Boundary terms in a cluster bound for the extended Hubbard model on the face-centred cubic lattice at n = 7/8

Spin-½ electrons move on an infinite three-dimensional lattice. The bond vectors, in the lattice basis, are (1,0,0), (0,1,0), (0,0,1), (1,0,−1), (1,−1,0), (0,1,−1). Each site has twelve bonds.

  H = Σ_bonds [−t T_ij + V n_i n_j] + Σ_sites U d_i,

with T_ij = Σ_σ (c†_iσ c_jσ + h.c.), n_i = n_i↑ + n_i↓ and d_i = n_i↑ n_i↓. Here t = 1, V = 1 and U = 5. There are n = 7/8 electrons per site, and e is the ground-state energy per site.

Take the cluster 010 011 100 110, with sites numbered 1 to 4 in that order. Sites are named by position, so 100 is the site at (1,0,0). Which equalities between the means of equivalent operators raise its lower bound on e most, starting from equal weights?

Bounds are rounded outwards (lower ones down, upper ones up). Gaps and percentages come from the printed numbers.

Averaging a ground state over the lattice's symmetries keeps its energy and gives equivalent terms equal means. So if a cluster operator h has the same total coefficient, for each type of term, as one cell of H − μ Σ n_i, then e − 0.875μ = ⟨h⟩, which is at least the lowest level λ of h over all sectors of particle number and Sᶻ. Each bound has its own best μ, and a cluster's means refer to a mixture of the lowest states of h with the right density. The cluster has the bonds 12 13 14 24 34. Equal weights give
  h = −1.2(T_12 + T_13 + T_14 + T_24 + T_34) + 1.25(d_1 + d_2 + d_3 + d_4) + 1.2(n_1 n_2 + n_1 n_3 + n_1 n_4 + n_2 n_4 + n_3 n_4) − μ[0.25(n_1 + n_2 + n_3 + n_4)],
and e ≥ −2.4188 at μ ≈ 8.27. The largest sector has 36 states. Some of the means that should agree are (uncertified)
  d_1 0.054, d_2 0.397;
  T_12 0.988, T_14 0.911;
  n_1 n_2 0.450, n_1 n_4 0.109;
  n_1 0.455, n_2 1.295.

Upper bounds come from trial states. Uncorrelated sites, filled at random so as to minimize just the on-site terms, have energy 4.59375. A Hartree–Fock state with no appreciable local spins and about equal densities on all sites gives e ≤ 2.7017. Separate rods holding 13/24 of the bonds, in matrix-product states of bond dimension 50, give e ≤ 3.2833. A gap is the distance from a lower bound to 2.7017, relative to the energy 4.59375 − 2.7017 ≈ 1.8921 gained over the uncorrelated sites.

If operators F and G are equivalent in the lattice, a multiple of F − G may be added to h, and the best one forces ⟨F⟩ = ⟨G⟩. Below, operators are averaged over the permutations generated by (2 3) and (1 4). We write X_ij = Σ_σ (c†_iσ c_jσ + h.c.) n_i,−σ and Y_ij = Σ_σ (c†_iσ c_jσ + h.c.)(n_i,−σ − n_j,−σ)². For the five types of operator whose means disagree most, among simple ones on up to three orbitals, imposing just the most violated relation gives
  n_2 − n_1, with mean 0.840: e ≥ −1.2859;
  n_2 T_14 − n_1 T_24, with mean 0.674: e ≥ −1.6880;
  X_21 − X_14, with mean 0.433: e ≥ −1.8956;
  d_2 − d_1, with mean 0.343: e ≥ −1.5666;
  n_1 n_2 − n_1 n_4, with mean 0.341: e ≥ −1.9368.
Each step below makes such trials and keeps the best, reoptimizing all coefficients. An arrow is a translation, and ~ another symmetry.
step | F | G | their sites | ⟨F⟩, ⟨G⟩ before | both after | lower bound | its rise as a share of the starting gap
1 | n_2 | n_1 | 011 → 010 | 1.295, 0.455 | 0.875 | −1.2859 | 22%
2 | n_1 n_4 | n_1 n_2 | 010 110 ~ 010 011 | 0.692, 0.489 | 0.569 | −1.2051 | 1.6%
3 | n_2 T_14 | n_1 T_24 | 011 010 110 ~ 010 011 110 | 0.977, 0.511 | 0.627 | −1.0586 | 2.9%
4 | T_12 | T_14 | 010 011 ~ 010 110 | 0.942, 0.847 | 0.926 | −1.0205 | 0.7%
5 | X_14 | X_12 | 010 110 ~ 010 011 | 0.459, 0.396 | 0.401 | −0.9751 | 0.9%
6 | d_1 | d_2 | 010 → 011 | 0.192, 0.136 | 0.181 | −0.9320 | 0.8%
7 | d_1 T_24 | d_2 T_14 | 010 011 110 ~ 011 010 110 | 0.075, 0.050 | 0.069 | −0.9292 | 0.1%
8 | Y_12 | Y_14 | 010 011 ~ 010 110 | 0.699, 0.593 | 0.594 | −0.9287 | 0.01%

Steps 3, 5, 7 and 8 bring in operators that h did not contain. Rounded to three decimals, the final certificate, at μ = 14.809, adds to h
  1.882(n_2 − n_1) + 0.588(n_1 n_4 − n_1 n_2) + 1.309(n_2 T_14 − n_1 T_24) + 1.585(T_12 − T_14) + 1.345(X_14 − X_12) + 1.031(d_1 − d_2) + 0.138(d_1 T_24 − d_2 T_14) + 0.006(Y_12 − Y_14).
With 0, 1, 2, … electrons the lowest levels are about 0.00, −7.93, −13.887, −13.887, −13.886, −13.886, −13.71, −8.68, −0.62. The proved minimum gives e ≥ −13.8871 + 14.809 × 0.875 ≥ −0.9293. A separate certificate, not shown, has less rounded coefficients, and its own minimum over all particle numbers gives −0.9287.

Optimizing the weights of H's terms imposes 4 relations and gives −1.1422. Whole families, with S_i the spin at i, P_ij = c†_i↑ c†_i↓ c_j↓ c_j↑ + h.c., S_ij = ½ c†_i σ c_j + h.c. (σ being the Pauli matrices) and R_kij = c†_k↑ c†_k↓ (c_i↓ c_j↑ + c_j↓ c_i↑) + h.c., add to that:
family | more relations | lower bound | share of that gap closed
+ n_k T_ij | 1 | −0.9933 | 3.9%
+ d_k T_ij | 1 | −1.0326 | 2.9%
+ n_i d_j | 2 | −1.1032 | 1.0%
+ d_k S_i·S_j | 1 | −1.1134 | 0.7%
+ S_i·S_j | 1 | −1.1202 | 0.6%
+ n_k S_i·S_j | 1 | −1.1268 | 0.4%
+ d_i d_j | 1 | −1.1271 | 0.4%
+ S_k·S_ij | 1 | −1.1277 | 0.4%
+ X_ij | 2 | −1.1349 | 0.2%
+ R_kij | 1 | −1.1393 | 0.1%
+ P_ij | 1 | −1.1394 | 0.1%
+ the families on up to two orbitals together | 8 | −1.0761 | 1.7%
+ the families on up to three orbitals together | 14 | −0.9161 | 5.9%
The first eight families' largest mismatches at the optimized weights are n_2 T_14 0.819 against n_1 T_24 0.587; d_2 T_14 0.170 against d_1 T_24 0.081; n_2 d_1 0.099 against n_1 d_4 0.084; d_1 S_2·S_4 −0.0003 against d_2 S_1·S_4 −0.012; S_1·S_4 −0.051 against S_1·S_2 −0.079; n_1 S_2·S_4 −0.030 against n_2 S_1·S_4 −0.059; d_1 d_2 0.009 against d_1 d_4 0.001; S_1·S_24 −0.145 against S_2·S_14 −0.178.
The family Y_ij, with one relation, gains next to nothing alone and has no row. The last row took 0.1 s from a warm start, and the eight chosen relations reach 99.2% of its gain over their starting point.

The gap 3.6178 of the best bound splits among the terms of H by the difference of their uncertified means:
term | coefficient per site | mean in the bound | in the best trial state | part of the gap
d_i | 5 | 0.1799 | 0.1914 | 0.058
T_ij | −6 | 0.9238 | 0.4496 | 2.845
n_i n_j | 6 | 0.6212 | 0.7404 | 0.715

Result: −0.9161 ≤ e ≤ 2.7017, a gap of 191%. The lower bound comes from adding the families on up to three orbitals together, by a separate certificate that is not shown.